Effective mass along ∇z from the ground state's density, in a hexagonal lattice with space group P6₃/m

In the infinite continuum, H = −∇² + (∇²√ρ)/√ρ has ground state √ρ, where

ρ = 1 + 0.35 C₁ + 0.15 C₂
C₁ = [sin x − sin y − sin(x − y)] sin z
C₂ = [sin(2x − y) − sin(x − 2y) − sin(x + y)] sin z

The coordinates are the phases of the reciprocal basis vectors, in which ∇² = ∂x² + ∂x∂y + ∂y² + 0.25∂z². For small k along ∇z the lowest band is φ|k|². Bound φ = m/m*, which is also a mean-field condensate's superfluid fraction at this density.

Bounds are rounded outwards (lower ones down, upper ones up). Percentages come from the printed numbers.

For periodic u, the state √ρ exp(iκ(z + u)) has energy κ²J, where J = ⟨ρ|∇(z + u)|²⟩ is a mean over the cell. The best u is exact to order κ², so φ = min J/0.25. Subdividing the cell proves 0.09 ≤ ρ ≤ 1.91, so φ ≥ 0.09. By Cauchy–Schwarz, any conserved current also gives a lower bound. A uniform one gives φ ≥ 1/⟨1/ρ⟩ ≥ 0.83, and straight streamlines (Leggett) the mean of each line's harmonic mean, φ ≥ 0.87. At fixed z, ρ averages to 1, so no u(z) improves on φ ≤ 1.

Any u has a residual r = ∇·ρ∇(z + u), and correcting it would lower J by exactly ⟨r (−∇·ρ∇)⁻¹ r⟩. Replacing ρ there by its extremes puts the minimum between J − R/0.09 and J − R/1.91, where R = ⟨r (−∇²)⁻¹ r⟩. These ten waves are needed, with −∇²f = tf:

wave | t | mean square
f₁ = [sin x − sin y − sin(x − y)] cos z | 1.25 | 3/4
f₂ = [sin(2x − y) − sin(x − 2y) − sin(x + y)] cos z | 3.25 | 3/4
f₃ = sin 2z | 1 | 1/2
f₄ = [cos x + cos y + cos(x − y)] sin 2z | 2 | 3/4
f₅ = [cos(2x − y) + cos(x − 2y) + cos(x + y)] sin 2z | 4 | 3/4
f₆ = [cos 2x + cos 2y + cos(2x − 2y)] sin 2z | 5 | 3/4
f₇ = [cos(3x − y) + cos(2x − 3y) + cos(x + 2y)] sin 2z | 8 | 3/4
f₈ = [cos(3x − 2y) + cos(2x + y) + cos(x − 3y)] sin 2z | 8 | 3/4
f₉ = [cos 3x + cos 3y + cos(3x − 3y)] sin 2z | 10 | 3/4
f₁₀ = [cos(4x − 2y) + cos(2x − 4y) + cos(2x + 2y)] sin 2z | 13 | 3/4

∇z·∇C₁ = 0.25 f₁ and ∇z·∇C₂ = 0.25 f₂. So u = 0 has r = 0.0875 f₁ + 0.0375 f₂ and R = 0.0875²×(3/4)/1.25 + 0.0375²×(3/4)/3.25 ≈ 0.004918, giving 0.781 ≤ φ ≤ 0.990, which gains nothing from below. Next vary u in f₁ and f₂.

−∇·(C₁∇f₁) = (3/8) f₃ − (1/2) f₄ + f₅ − (5/8) f₆
−∇·(C₂∇f₁) = −(3/4) f₇ + (3/4) f₈
−∇·(C₁∇f₂) = −(5/4) f₇ + (5/4) f₈
−∇·(C₂∇f₂) = (3/8) f₃ − f₅ + (5/2) f₉ − (13/8) f₁₀

With coefficients c₁ and c₂, J = 0.25 − 0.13125 c₁ − 0.05625 c₂ + 0.9375 c₁² + 2.4375 c₂². Near its minimum, u = 0.07 f₁ + 0.012 f₂ has J ≈ 0.2451 and
r = −0.0015 f₂ − 0.0098625 f₃ + 0.01225 f₄ − 0.0227 f₅ + 0.0153125 f₆ + 0.013125 f₇ − 0.013125 f₈ − 0.0045 f₉ + 0.002925 f₁₀.
Then R ≈ 0.000272 (its largest parts being 36% from f₅, 21% from f₄ and 18% from f₃), so 0.968 ≤ φ ≤ 0.980. The best u has the symmetry of ∇z·∇ρ, and all such waves up to a cutoff give:

symmetrized waves in u | J/0.25 ≤ | φ ≥ | φ ≤ | width/(1 − φ) | time
5 with t ≤ 3.25 | 0.9799 | 0.9716 | 0.9795 | 37% | 1 ms
11 with t ≤ 5.25 | 0.9793 | 0.9767 | 0.9791 | 11% | 1 ms
26 with t ≤ 10 | 0.97897 | 0.97862 | 0.97895 | 1.6% | 1 ms
58 with t ≤ 18 | 0.978928 | 0.978848 | 0.978924 | 0.36% | 2 ms
128 with t ≤ 30 | 0.9789175 | 0.9789081 | 0.9789170 | 0.042% | 3 ms
289 with t ≤ 51.25 | 0.97891608 | 0.97891545 | 0.97891605 | 0.0028% | 7 ms

So 1.02153805 ≤ m*/m ≤ 1.02153869. Second order in ρ − 1 gives 1 − 0.004918/0.25, which is provably too high, by about 6.7% of 1 − φ. Along ∇x, φ lies in [0.9500, 0.9502], so that direction is heavier.

Changing the modulation gives:

ρ | second order | certified φ
1 + 0.175 C₁ + 0.075 C₂ | 0.9951 | [0.9950, 0.9951]
1 + 0.15 C₂ | 0.9987 | [0.9986, 0.9987]
1 + 0.35 C₁ | 0.9816 | [0.9803, 0.9804]